Is Seidl's plan optimal for three particles with a Lorentzian repulsion?

On a continuous line, the unit cells from x = 0 to 11 have constant densities ρ = A 0.05, B 0.05, C 0.05, D 0.05, E 0.1, F 0.1, G 0.2, H 0.4, J 0.75, K 0.6, L 0.65. Pairs at distance d repel with w = 64/(d² + 64). V is the least mean repulsion of any plan, a joint distribution of the 3 positions with density ρ.

Bounds on V are rounded outwards (lower ones down, upper ones up), and percentages come from the printed numbers. Numbers after “at least” are rounded down, and those after “within” up, as is the constant κ.

With ∫xρ = 24.6 and ∫x²ρ = 217.30, the mean d² of a pair is at most (217.30 − 605.16/3) ≈ 15.6, which would need a fixed centre of mass. As w is falling and convex in d², V ≥ 2.412.

The running totals of ρ are 0.05, 0.1, 0.15, 0.2, 0.3, 0.4, 0.6, 1, 1.75, 2.35, 3. Seidl's plan puts particles where they reach t, t + 1 and t + 2, for t uniform in (0, 1), moving linearly through
t | positions | repulsion, at the unrounded positions
0 | 0, 8, 9.42 | 1.889
0.05 | 1, 8.07, 9.5 | 2.000
0.1 | 2, 8.13, 9.58 | 2.125
0.15 | 3, 8.2, 9.67 | 2.261
0.2 | 4, 8.27, 9.75 | 2.405
0.3 | 5, 8.4, 9.92 | 2.538
0.35 | 5.5, 8.47, 10 | 2.603
0.4 | 6, 8.53, 10.08 | 2.667
0.6 | 7, 8.8, 10.38 | 2.762
0.75 | 7.38, 9, 10.62 | 2.780
1 | 8, 9.42, 11 | 2.809
Integrating over t gives V ≤ 2.5913892. The plan would be optimal if w were convex in d, but w is concave below d ≈ 4.62. The tangent at d = 8 stays under w down to 0, and using it on that stretch makes w convex and gives V ≥ 2.4348357. The two differ because neighbours come within 1.42.

A plan on cell centres becomes a continuous one, with the same distances, when all particles slide together across their cells. This one gives V ≤ 2.5772:
probability | cells | d | repulsion, rounded
0.05 | AKK | 9, 9, 0 | 0.4414 + 0.4414 + 1.0000 = 1.8828
0.05 | BKK | 8, 8, 0 | 0.5000 + 0.5000 + 1.0000 = 2.0000
0.05 | CKK | 7, 7, 0 | 0.5664 + 0.5664 + 1.0000 = 2.1328
0.05 | DKK | 6, 6, 0 | 0.6400 + 0.6400 + 1.0000 = 2.2800
0.1 | EKK | 5, 5, 0 | 0.7191 + 0.7191 + 1.0000 = 2.4382
0.1 | FJL | 3, 5, 2 | 0.8767 + 0.7191 + 0.9412 = 2.5370
0.2 | GJL | 2, 4, 2 | 0.9412 + 0.8000 + 0.9412 = 2.6824
0.05 | HHL | 0, 3, 3 | 1.0000 + 0.8767 + 0.8767 = 2.7534
0.3 | HJL | 1, 3, 2 | 0.9846 + 0.8767 + 0.9412 = 2.8025
0.05 | JJJ | 0, 0, 0 | 1.0000 + 1.0000 + 1.0000 = 3.0000

For a lower bound, take any plan and round each coordinate up or down at random, independently and without bias, to a mesh of spacing h. That adds a variance of h²/6 on average, so if w″ ≤ κ the repulsion rises by at most κh²/6 for each pair, or κh²/2 in all. Here w″ peaks at d² = 64, and κ = 0.00782 suffices. Whatever the plan, each cell's weight goes equally to its ends, giving node occupations m. So for any potential u on the nodes, the rounded plan costs at least the mesh bound, Σmu + min(repulsion − Σu), minimized over all their configurations. For h = 1, with an optimal u rounded:
x = 0, 1, 2, 3, 4, 5, 6, 7, 8, 9, 10, 11: m = 0.025, 0.05, 0.05, 0.05, 0.075, 0.1, 0.15, 0.3, 0.575, 0.675, 0.625, 0.325; u = 0, 0.1172, 0.2422, 0.3822, 0.535, 0.695, 0.8526, 0.9938, 1.0858, 1.0981, 1.0241, 0.8952
Rounded down, Σmu is 2.86929 and the minimum is −0.31350, with particles at 7, 9 and 10.

Finer meshes, with upper bounds from sliding plans across cells of side h (the best of which stands for V in gap/V), give
h | nodes | mesh bound | κh²/2, rounded up | V ≥ | V ≤ | gap/V | time
1 | 12 | 2.5557 | 0.0040 | 2.5517 | 2.5772 | 0.99% | 0.01 s
1/2 | 23 | 2.5647 | 0.0010 | 2.5637 | 2.5702 | 0.25% | 0.02 s
1/4 | 45 | 2.56708 | 0.00025 | 2.56683 | 2.56843 | 0.062% | 0.04 s
1/8 | 89 | 2.56767 | 0.00007 | 2.56760 | 2.56801 | 0.016% | 0.1 s
1/16 | 177 | 2.567819 | 0.000016 | 2.567803 | 2.567905 | 0.0040% | 0.6 s
1/32 | 353 | 2.5678574 | 0.0000039 | 2.5678535 | 2.5678785 | 0.00097% | 3 s

In the finest mesh plan, particles can coincide, and the centre of mass has variance 0.52, against 0.98 in Seidl's. A particle's mean distance to its nearest neighbour, by its cell, is (uncertified)
cell | A | B | C | D | E | F | G | H | J | K | L
Seidl's plan | 7.53 | 6.60 | 5.67 | 4.73 | 3.83 | 2.97 | 2.17 | 1.59 | 1.53 | 1.49 | 1.58
mesh plan | 8.47 | 7.55 | 6.68 | 5.93 | 4.84 | 3.49 | 2.17 | 0.67 | 0.90 | 0.53 | 2.06

The best of these bounds are 2.5678535 ≤ V ≤ 2.5678785, so Seidl's plan is too high by at least 0.91%. Changing the range in w = s/(d² + s), and taking the better of the mesh h = 1/16 and the bounds from Seidl's plan:
s | V ≥ | V ≤ | Seidl's plan | which is
6.25 | 1.5010966 | 1.5014132 | 1.5014933 | too high by at least 0.0053%
25 | 2.2173 | 2.2176 | 2.2399 | too high by at least 1.0%
169 | 2.7918 | 2.7919 | 2.8111 | too high by at least 0.68%
576 | 2.92740 | 2.92742 | 2.93777 | too high by at least 0.35%